Quantum Max Cut on a graph with 6 vertices and 7 edges

On 6 qubits, hᵢⱼ = (1 − SWAPᵢⱼ)/2 projects on a singlet. Bound the top eigenvalue λ of Σ hᵢⱼ over the 7 edges 1–2, 1–3, 2–3, 3–4, 4–5, 4–6, 5–6.

Bounds are rounded outwards (lower ones down, upper ones up). Percentages come from the printed bounds.

Any state's score bounds λ from below. A maximum cut, {1,3,5,6} | {2,4}, misses 1–3, 5–6, and scores 5/2 as a product state. Singlets on the matching 1–2, 3–4, 5–6 leave 1/4 on the other edges, and score 3 + 4/4 = 4.

From above, a star of d edges has Σh ≤ (d+1)/2, so the positive parts of 2⟨h⟩ − 1 form a fractional matching. Its dual, yᵢ + yⱼ ≥ 1 with y = 1/2 on every vertex, gives λ ≤ (7 + 3)/2 = 5.

Squares of Hermitian operators are nonnegative, and expand by h² = h and {hᵢⱼ, hᵢₖ} = (hᵢⱼ + hᵢₖ − hⱼₖ)/2. Images are under the 8 symmetries generated by (5 6), (1 2) and (1 5)(2 6)(3 4).
  (3 − 2(h₁₂ + h₁₃ + h₂₃))² = 9 − 6(h₁₂ + h₁₃ + h₂₃), weight 1, 2 images
The weighted sum is ≥ 0, with constant 2×9 = 18. Each coefficient of −h should reach 6:
  1–2, 5–6: 6
  1–3, 2–3, 4–5, 4–6: 6
  3–4: 0, short by 6
Since h ≤ 1, λ ≤ (18 + 6)/6 = 4.

The matching state attains this, so λ = 4 exactly, and the stars are 25% off. At level k of a hierarchy, a semidefinite program finds the best sum of squares of degree-k polynomials in Paulis or swaps:
  Pauli level 1 (5 moments): λ ≤ 4.7501, 19% off
  swap level 1 (16 moments): λ ≤ 4.00001, <0.001% off

Total spin 3 scores 0. For each lower total spin S, the top eigenvalue, and its bound from swap level 1 with ⟨hS²⟩ = S(S+1)⟨h⟩ imposed:
  S = 2, irrep [5,1], dimension 6 − 1 = 5: x/2 ≈ 2.281, where x² − 5x + 2 = 0; bound 2.281
  S = 1, irrep [4,2], dimension 15 − 6 = 9: 3.5; bound 3.615
  S = 0, irrep [3,3], dimension 20 − 15 = 5: 4; bound 4.001
Only S = 0 has a bound reaching λ.